A four-state model of the C1–C2 spin correlation in chlorobenzene, bounded by hand

Chlorobenzene, C₆H₅Cl, is the planar ring C(Cl)–CH–CH–CH–CH–CH, numbered 1 to 6 in that order, with Cl7 on C1. The ring atoms lie on a circle in the yz plane, with z pointing from its centre to C1 and numbers increasing from +z towards +y, and outside bonds are radial. Its bonds, and their symmetric copies, are C1–C2 = 1.40, C2–C3 = 1.40, C3–C4 = 1.40, C1–Cl7 = 1.75 and C–H = 1.09 Å. Take the Coulomb Hamiltonian Ĥ of 8 π electrons (50 more are frozen) in 7 orbitals: π₁² π₂² π₃² π₄² of Hartree–Fock (RHF) in cc-pVDZ, and the 3 virtual π combinations closest to the STO-3G space. A is the C1–C2 spin correlation, the scalar product of the π spins on the two atoms, averaged over its C₂v images. Atomic orbitals are the valence STO-3G functions, projected on the active orbitals and Löwdin-orthogonalized.

Keep only the RHF determinant Φ and the normalized parts π₃ π₄ → π₅ π₆ of ĤΦ, π₂ → π₅ of AΦ and π₃² → π₆² of ĤΦ. In that order, rounding defines a finite model. With rows separated by semicolons, the energy above Φ's, in 0.01 Eh, is
H = [0, 9, 0, 8; 9, 75, −1, 0; 0, −1, 50, 0; 8, 0, 0, 66],
and A = −0.16034 + 0.001B, with
B = [0, 48, 40, 0; 48, 49, −3, −48; 40, −3, 73, 0; 0, −48, 0, 0].
Enclose ⟨B⟩ in the lowest eigenvector ψ of H, whose eigenvalue is E₀. Bounds are rounded outwards.

The bounds on s² and 2sΔ, and the second proof's energy U, are rounded up before they are used. Widths and the percentage come from the printed numbers.

Without its first row and column, H has Gershgorin discs that start at 75 − 1 = 74, 50 − 1 = 49 and 66. By interlacing, its second eigenvalue is at least β = 49. The discs of B give −88 ≤ B ≤ 148. A trial vector with mean energy U and variance σ² is within an angle of ψ whose sine s obeys s² ≤ σ²/(σ² + (β − U)²). If B has mean b and variance Δ² in it, splitting ψ along and across it gives b − 2sΔ − s²(b + 88) ≤ ⟨B⟩ ≤ b + 2sΔ + s²(148 − b).

Φ itself has U = b = 0, σ² = 9² + 8² = 145 and Δ² = 48² + 40² = 3904. So s² ≤ 145/(145 + 49²) ≈ 0.0570, 2sΔ ≤ 29.9, and ⟨B⟩ lies in [−35, 39].

First-order perturbation theory gives (1, −9/75, 0/50, −8/66), and 20 times that rounds to v = (20, −2, 0, −2). Then v·v = 408, Hv = (−34, 30, 2, 28) and Bv = (−96, 958, 806, 96), so U = −796/408 ≈ −1.95098, σ² = 2844/408 − U² ≈ 3.1643, b = −4028/408 ≈ −9.873 and Δ² = 1585832/408 − b² ≈ 3789. So s² ≤ 3.1643/(3.1643 + 50.951²) ≈ 0.00122, 2sΔ ≤ 4.31, and ⟨B⟩ lies in [−14.3, −5.3].

Correcting each entry but the first by its residual over H_ii − U gives (20, −2 − 26.1/77, −2/52, −2 − 24.1/68), and 5 times that rounds to v = (100, −12, 0, −12). Then v·v = 10288, Hv = (−204, 0, 12, 8) and Bv = (−576, 4788, 4036, 576), so U = −20496/10288 ≈ −1.9922240, σ² = 41824/10288 − U² ≈ 0.096363, b = −121968/10288 ≈ −11.855 and Δ² = 39877792/10288 − b² ≈ 3736. So s² ≤ 0.096363/(0.096363 + 50.992²) ≈ 3.71×10⁻⁵, 2sΔ ≤ 0.745, and ⟨B⟩ lies in [−12.7, −11.1].

A second proof needs no gap. If H + λB − L is positive, its mean in ψ gives λ⟨B⟩ ≥ L − E₀ ≥ L − U, with U = −1.9922 from the last v. Each L is just under the lowest eigenvalue of H + λB, found numerically, at the best of 12 round λ of each sign. For λ = 0.005 and L = −2.0538 that matrix is [2.0538, 9.24, 0.2, 8; 9.24, 77.2988, −1.015, −0.24; 0.2, −1.015, 52.4188, 0; 8, −0.24, 0, 68.0538]. Eliminating from the last row up, exactly but shown rounded, leaves [1.11337, 9.26821, 0.2; 9.26821, 77.29795, −1.015; 0.2, −1.015, 52.4188], then [1.1126, 9.27209; 9.27209, 77.2783], and finally 1.1126 − 9.27209²/77.2783 ≈ 0.0001. All pivots are positive, so ⟨B⟩ ≥ (−2.0538 + 1.9922)/0.005 = −12.32.

For λ = −0.005 and L = −1.9365 that matrix is [1.9365, 8.76, −0.2, 8; 8.76, 76.6915, −0.985, 0.24; −0.2, −0.985, 51.5715, 0; 8, 0.24, 0, 67.9365]. Eliminating from the last row up, exactly but shown rounded, leaves [0.99444, 8.73174, −0.2; 8.73174, 76.69065, −0.985; −0.2, −0.985, 51.5715], then [0.99367, 8.72792; 8.72792, 76.67184], and finally 0.99367 − 8.72792²/76.67184 ≈ 0.0001. All pivots are positive, so ⟨B⟩ ≤ (−1.9365 + 1.9922)/(−0.005) = −11.14.

The second proof's interval is 1.4 times narrower than the first proof's best. Together they put ⟨B⟩ in [−12.32, −11.14], and this model's ⟨A⟩ in [−0.17266, −0.17148]. Diagonalization (uncertified) gives E₀ = −1.9936, a second eigenvalue of 50.0 against β = 49, and ⟨B⟩ = −11.734, of whose size the width is 10%. With all ¹A₁ states of these orbitals, ⟨A⟩ would be −0.2355; the bounds cover neither the truncation nor the rounding.